Gap of an XYZ ferromagnet at its factorizing field on the centred square lattice

Spins ½ sit on the centred square lattice (each corner site has 4 axial bonds and 4 diagonal bonds; each centre site has 4 diagonal bonds). H sums a term h over the bonds: P + (3/2)Q on axial bonds and 2P + 3Q on diagonal bonds, where P projects on 3|↑↑⟩ − 5|↓↓⟩ and Q on the singlet. Bound the least nonzero level Δ in the limit of large tori.

All bounds are rounded outwards (lower ones down, upper ones up). The percentage width comes from the printed bounds.

In Pauli matrices, h = 5/8 − (81/136)XX′ − (21/136)YY′ − (1/8)ZZ′ − (2/17)(Z + Z′) on axial bonds and h = 5/4 − (81/68)XX′ − (21/68)YY′ − (1/4)ZZ′ − (4/17)(Z + Z′) on diagonal bonds. The two uniform products of |↑⟩ ± (√15/5)|↓⟩ have zero energy, and overlap by 1/4 per site.

Upper bounds. Call one ground state's spin 0 and the orthogonal spin 1. Then h on axial bonds gives 01 the energy 81/68 and 11 the energy 2/17, with amplitude −21/68 for 01 ↔ 10 and −√15/17 for 01 ↔ 11; h on diagonal bonds gives 01 the energy 81/34 and 11 the energy 4/17, with amplitude −21/34 for 01 ↔ 10 and −2√15/17 for 01 ↔ 11. Waves of a few flips become orthogonal to both ground states on large tori. One flip spread evenly over all sites costs 2 × 15/17 + 4 × 30/17 = 150/17. The normalized uniform waves of one flip on corner sites, one flip on centre sites, two on axial bonds and two on diagonal bonds have the matrix [[222/17,−42/17,−2√30/17,−4√15/17], [−42/17,162/17,0,−4√15/17], [−2√30/17,0,895/34,−21√2/17], [−4√15/17,−4√15/17,−21√2/17,635/34]], whose lowest level gives Δ ≤ 8.102. The best one-flip Bloch wave found gives Δ ≤ 8.26. Bloch waves of all configurations within 1, 2, 3 moves of one flip (8, 50, 323 per cell, 0.1 s) give 8.102, 8.089, 8.088, and 98.1% of the best one's weight is on single flips. Allowing up to 4 moves gains nothing in the first 4 digits.

Lower bounds come from H² ≥ γH. In H², products of disjoint bonds are ≥ 0, and adjacent ones obey {h,h′} ≥ −c(h + h′), with c set by the worse parity sector of three spins:
axial then axial, on ↓↑↑, ↑↓↑, ↑↑↓, ↓↓↓: h + h′ = [[69,−51,0,−30], [−51,102,−51,0], [0,−51,69,−30], [−30,0,−30,100]]/68, {h,h′} = [[1836,−3519,3501,−3030], [−3519,5202,−3519,3060], [3501,−3519,1836,−3030], [−3030,3060,−3030,5000]]/4624, c = 0.3549 ≤ 0.355
axial then diagonal, on ↓↑↑, ↑↓↑, ↑↑↓, ↓↓↓: h + h′ = [[87,−51,0,−60], [−51,153,−102,0], [0,−102,120,−30], [−60,0,−30,150]]/68, {h,h′} = [[1836,−3519,3501,−3030], [−3519,5202,−3519,3060], [3501,−3519,1836,−3030], [−3030,3060,−3030,5000]]/2312, c = 0.5033 ≤ 0.504
diagonal then diagonal, on ↓↑↑, ↑↓↑, ↑↑↓, ↓↓↓: h + h′ = [[69,−51,0,−30], [−51,102,−51,0], [0,−51,69,−30], [−30,0,−30,100]]/34, {h,h′} = [[1836,−3519,3501,−3030], [−3519,5202,−3519,3060], [3501,−3519,1836,−3030], [−3030,3060,−3030,5000]]/1156, c = 555/782
Also h ≤ h² ≤ (3/2)h on axial bonds and 2h ≤ h² ≤ 3h on diagonal bonds. So the weakest bonds, the axial ones, are left with γ = 1 − 6 × 0.355 − 8 × 0.504 ≈ −5.2, which proves nothing.

Knabe's argument squares the star of bonds at each site, which counts each adjacent pair once and each h² twice. The star of 8 at corner sites has gap ≥ 1.152 and the star of 4 at centre sites has gap ≥ 1.984 (a root of 1156x⁴ − 27812x³ + 225825x² − 704664x + 708480). Then the weakest bonds, the diagonal ones, are left with γ = 1.152 + 1.984 − 3, and Δ ≥ 0.136.
The triangles of bonds have gap ≥ 2.466 (a root of 578x² − 4641x + 7930). Square each instead, correct the count of h², and pay c for the adjacent pairs left over. Then the weakest bonds, the diagonal ones, are left with γ = 2 × 2.466 − 3 − 4 × 555/782 − 2 × 0.504 ≈ −1.9, which proves nothing.

A semidefinite program instead splits H² − γH, sharing out its nearby products and each P and Q among clusters so that every cluster's operator is ≥ 0:
clusters added | shapes so far | unknown weights | Δ ≥ | seconds
three connected sites | 7 | 18 | 0.629 | 0.05
a site with its neighbours and all their mutual bonds | 9 | 54 | 7.94 | 5
loops of 3 and 4 sites | 10 | 58 | 7.94 | 5
all connected sets of 4 | 31 | 245 | 7.94 | 6
all connected sets of 5 | 123 | 1630 | 8.019 | 16
two loops with a common bond, up to 7 sites | 124 | 1644 | 8.025 | 15
Without the products of disjoint bonds, the last row would give 3.84.

So 8.025 ≤ Δ ≤ 8.088, a width of 0.78% of the upper bound.